Bazley's bounds for two electrons on a sphere

Two electrons on the surface of a sphere in ℝ³ have H = −½(∇₁² + ∇₂²) + V, with V = 8/r along the chord r, for unit radius. For a radius of 8 bohr the energy is E/64 hartree. E is the lowest level of symmetry ¹D°, whose states are functions of r times (x₁y₂ − x₂y₁)(z₁ − z₂) + (x₁z₂ − x₂z₁)(y₁ − y₂).

Bounds are rounded outwards (lower ones down, upper ones up). Gaps and other percentages come from the printed numbers.

Write the state as f(r) times the free state with orbital momenta 1 and 2. On f, H = 4 + K + V, and means ⟨…⟩ have the weight r⁵(4 − r²) on [0, 2]. Here Krᵏ = ¼k(k + 8) rᵏ − k(k + 4) rᵏ⁻², so Kr² = −12 + 5r² and Kr⁴ = −32r² + 12r⁴. ⟨Krᵏ⟩ = 0 and ⟨r⟩ = 32/21 give ⟨r⁻¹⟩ = 24/35, ⟨r²⟩ = 12/5, ⟨r³⟩ = 128/33, ⟨r⁴⟩ = 32/5, ⟨r⁵⟩ = 1536/143, ⟨r⁶⟩ = 128/7, ⟨r⁷⟩ = 2048/65, ⟨r⁸⟩ = 384/7 and ⟨r⁹⟩ = 8192/85.

K has eigenfunctions f₀ = 1, f₁ = 1 − (5/12)r² and f₂ = 1 − r² + (7/32)r⁴, at 0, 5 and 12, and ⟨f₁²⟩ = ⟨1 − (5/6)r² + (25/144)r⁴⟩ = 1 − 2 + 10/9 = 1/9 and ⟨f₂²⟩ = ⟨1 − 2r² + (23/16)r⁴ − (7/16)r⁶ + (49/1024)r⁸⟩ = 1 − 24/5 + 46/5 − 8 + 21/8 = 1/40. If P projects on the first n, Schwarz's inequality gives Bazley's V ≥ P(PV⁻¹P)⁻¹P. K plus this smaller operator is an n × n matrix with all other levels untouched, so its levels are lower bounds. V⁻¹ = r/8 needs
⟨f₀|r|f₀⟩ = ⟨r⟩ = 32/21
⟨f₀|r|f₁⟩ = ⟨r − (5/12)r³⟩ = 32/21 − 160/99 = −64/693
⟨f₁|r|f₁⟩ = ⟨r − (5/6)r³ + (25/144)r⁵⟩ = 32/21 − 320/99 + 800/429 = 128/819
⟨f₀|r|f₂⟩ = ⟨r − r³ + (7/32)r⁵⟩ = 32/21 − 128/33 + 336/143 = −16/3003
⟨f₁|r|f₂⟩ = ⟨r − (17/12)r³ + (61/96)r⁵ − (35/384)r⁷⟩ = 32/21 − 544/99 + 976/143 − 112/39 = −160/9009
⟨f₂|r|f₂⟩ = ⟨r − 2r³ + (23/16)r⁵ − (7/16)r⁷ + (49/1024)r⁹⟩ = 32/21 − 256/33 + 2208/143 − 896/65 + 392/85 = 2888/85085.
Normalized, V⁻¹ ≈ [[0.1905, −0.03463, −0.004212], [−0.03463, 0.1758, −0.04212], [−0.004212, −0.04212, 0.1697]], which is inverted before rounding.
n = 1 gives the level 8/(32/21) ≈ 5.250, but f₁ stays at 5, so only E − 4 ≥ 5.
For n = 2, inverting and adding K gives [[5.445, 1.072], [1.072, 10.899]], with lowest eigenvalue 8.172 − √(2.727² + 1.072²) ≈ 5.242 < 12, so E − 4 ≥ 5.241.
For n = 3, inverting and adding K gives [[5.474, 1.181, 0.429], [1.181, 11.302, 1.593], [0.429, 1.593, 18.298]], with lowest eigenvalue 5.243 < 21, so E − 4 ≥ 5.242.

From above, ⟨1/r − (5/12)r⟩ = 24/35 − 40/63 = 16/315 and ⟨1/r − (5/6)r + (25/144)r³⟩ = 24/35 − 80/63 + 200/297 = 928/10395 give the Ritz matrix [[5.4857, 1.2190], [1.2190, 11.4277]], with lowest eigenvalue 8.4567 − √(2.971² + 1.2190²) ≈ 5.245. Here are the bounds on E − 4, with gaps relative to V's shift of this level, about 5.24.
n | lower | upper | gap
1 | 5.000 | 5.486 | 9.3%
2 | 5.2416 | 5.2454 | 0.073%
4 | 5.24323 | 5.24352 | 0.0055%
8 | 5.243424 | 5.243440 | 0.00031%
16 | 5.24343678 | 5.24343744 | 1.3×10⁻⁵%
32 | 5.243437358 | 5.243437383 | 4.8×10⁻⁷%
The last step divides the gap by (1.3×10⁻⁵)/(4.8×10⁻⁷) ≈ 27 ≈ 2^4.8, and 94% of the rest is the lower bound's, measured from the middle of the final enclosure. Even functions miss the cusp f′(0)/f(0) = 8/5. Inner projections and Rayleigh–Ritz on 4 powers of r, odd ones included (10 ms), give 5.24343738124 ≤ E − 4 ≤ 5.24343738196. Altogether 9.24343738124 ≤ E ≤ 9.24343738196.